Ground state of a quantum tree with six Dirichlet ends

The wires are AB, AC, CE, DF, FH, FI, GO, JO, JO of length 1; AD, DG, GJ, CO, EO, EO of length 2. On each, the Hamiltonian is −d²/dx². At an end marked O, ψ = 0. At the vertices A to J, ψ is continuous and its outgoing slopes add up to zero. Bound the lowest level λ₁.

Bounds are rounded outwards (lower ones down, upper ones up), and the tabulated energies are rounded up. Gaps come from the printed bounds.

The total length is 21, and cutting AB, DF, FH or FI would isolate a part from O, so rearrangement onto an interval with one free end gives λ₁ ≥ π²/1764 ≥ 0.00559.

The torsion function w solves −w″ = 1. Its vertex values, named after the vertices, obey Σ(own − neighbour's)/ℓ = Σℓ/2, summed over a vertex's wires, of lengths ℓ:

5A − 2B − 2C − D = 4
−2A + 2B = 1
−2A + 5C − 2E = 4
−A + 4D − 2F − G = 5
−2C + 4E = 5
−2D + 6F − 2H − 2I = 3
−D + 4G − J = 5
−2F + 2H = 1
−2F + 2I = 1
−G + 5J = 4

So (A, B, C, D, E, F, G, H, I, J) = (1965, 2059, 1288, 2379, 879, 2849, 913, 2943, 2943, 333)/188.

wire | ℓ | w, with x from the first end | maximum | ∫w | ∫w²
AB | 1 | 1965/188 + x − x²/2 | 10.95 at B | 10.7855 | 116.35
AC | 1 | 1965/188 − 583x/188 − x²/2 | 10.45 at A | 8.7349 | 77.38
AD | 2 | 1965/188 + 395x/188 − x²/2 | 12.65 at D | 23.7730 | 283.43
CE | 1 | 322/47 − 315x/188 − x²/2 | 322/47 at C | 5.8466 | 34.58
DF | 1 | 2379/188 + 3x − x²/2 | 15.15 at F | 13.9876 | 196.17
DG | 2 | 2379/188 − 545x/188 − x²/2 | 12.65 at D | 18.1773 | 175.39
FH | 1 | 2849/188 + x − x²/2 | 15.654 at H | 15.4876 | 239.89
FI | 1 | 2849/188 + x − x²/2 | 15.654 at I | 15.4876 | 239.89
GJ | 2 | 913/188 − 51x/94 − x²/2 | 4.856 at G | 7.2943 | 28.23
CO | 2 | 322/47 − 114x/47 − x²/2 | 322/47 at C | 7.5177 | 36.13
EO | 2 | 879/188 − 503x/376 − x²/2 | 4.676 at E | 5.3422 | 17.96
EO | 2 | 879/188 − 503x/376 − x²/2 | 4.676 at E | 5.3422 | 17.96
GO | 1 | 913/188 − 819x/188 − x²/2 | 4.856 at G | 2.5115 | 8.27
JO | 1 | 333/188 − 239x/188 − x²/2 | 1.771 at J | 0.9690 | 1.20
JO | 1 | 333/188 − 239x/188 − x²/2 | 1.771 at J | 0.9690 | 1.20

For a positive function, the least value of −w″/w is a lower bound (Barta), so λ₁ ≥ 1/max w ≥ 0.06388. As a trial state, w gives λ₁ ≤ ∫w/∫w² ≈ 142.226/1474.03, at most 0.09649.

A bound on λ₂ comes from the trace of the Green function. Between vertices it is the inverse R of the conductance matrix, and 94R has the lower triangle

A: 132
B: 132 226
C: 66 66 80
D: 76 76 38 152
E: 33 33 40 19 67
F: 76 76 38 152 19 246
G: 20 20 10 40 5 40 60
H: 76 76 38 152 19 246 40 340
I: 76 76 38 152 19 246 40 246 340
J: 4 4 2 8 1 8 12 8 8 40

Setting ψ = 0 at all vertices lowers no level, and reduces Σ1/λₙ by T = Σℓ(Rᵤᵤ + Rᵤᵥ + Rᵥᵥ)/3 = (490 + 278 + 720 + 187 + 550 + 504 + 832 + 832 + 224 + 160 + 134 + 134 + 60 + 40 + 40)/282 = 5185/282. It leaves the lowest levels π²/4 and π²/4. So 1/λ₁ ≤ T + 4/π², or λ₁ ≥ 0.05321, and 1/λ₂ ≤ T + 8/π² − 1/0.09649, or λ₂ ≥ 0.113.

The energy of w is 142.226/1474.03 ≈ 0.096488, and its variance is 21/1474.03 − 0.096488² ≈ 0.004937. Temple's bound is 0.096488 − 0.004937/(0.113 − 0.096488), which leaves nothing. Each further step solves −v″ = w and replaces w by v. The table gives its energy and variance, and Temple's bound both with λ₂ ≥ 0.113 and with λ₂ ≥ 0.318, which an exact count of levels proves.

step | upper | variance | lower, with 0.113 | with 0.318 | smaller gap/upper | time so far
1 | 0.09649 | 0.004937 | no bound | 0.07420 | 23% | <1 ms
2 | 0.089484 | 9.80×10⁻⁵ | 0.08531 | 0.08905 | 0.49% | 3 ms
3 | 0.089178 | 5.5×10⁻⁶ | 0.088947 | 0.089153 | 0.028% | 5 ms
4 | 0.0891563 | 3.98×10⁻⁷ | 0.0891396 | 0.0891545 | 0.0020% | 8 ms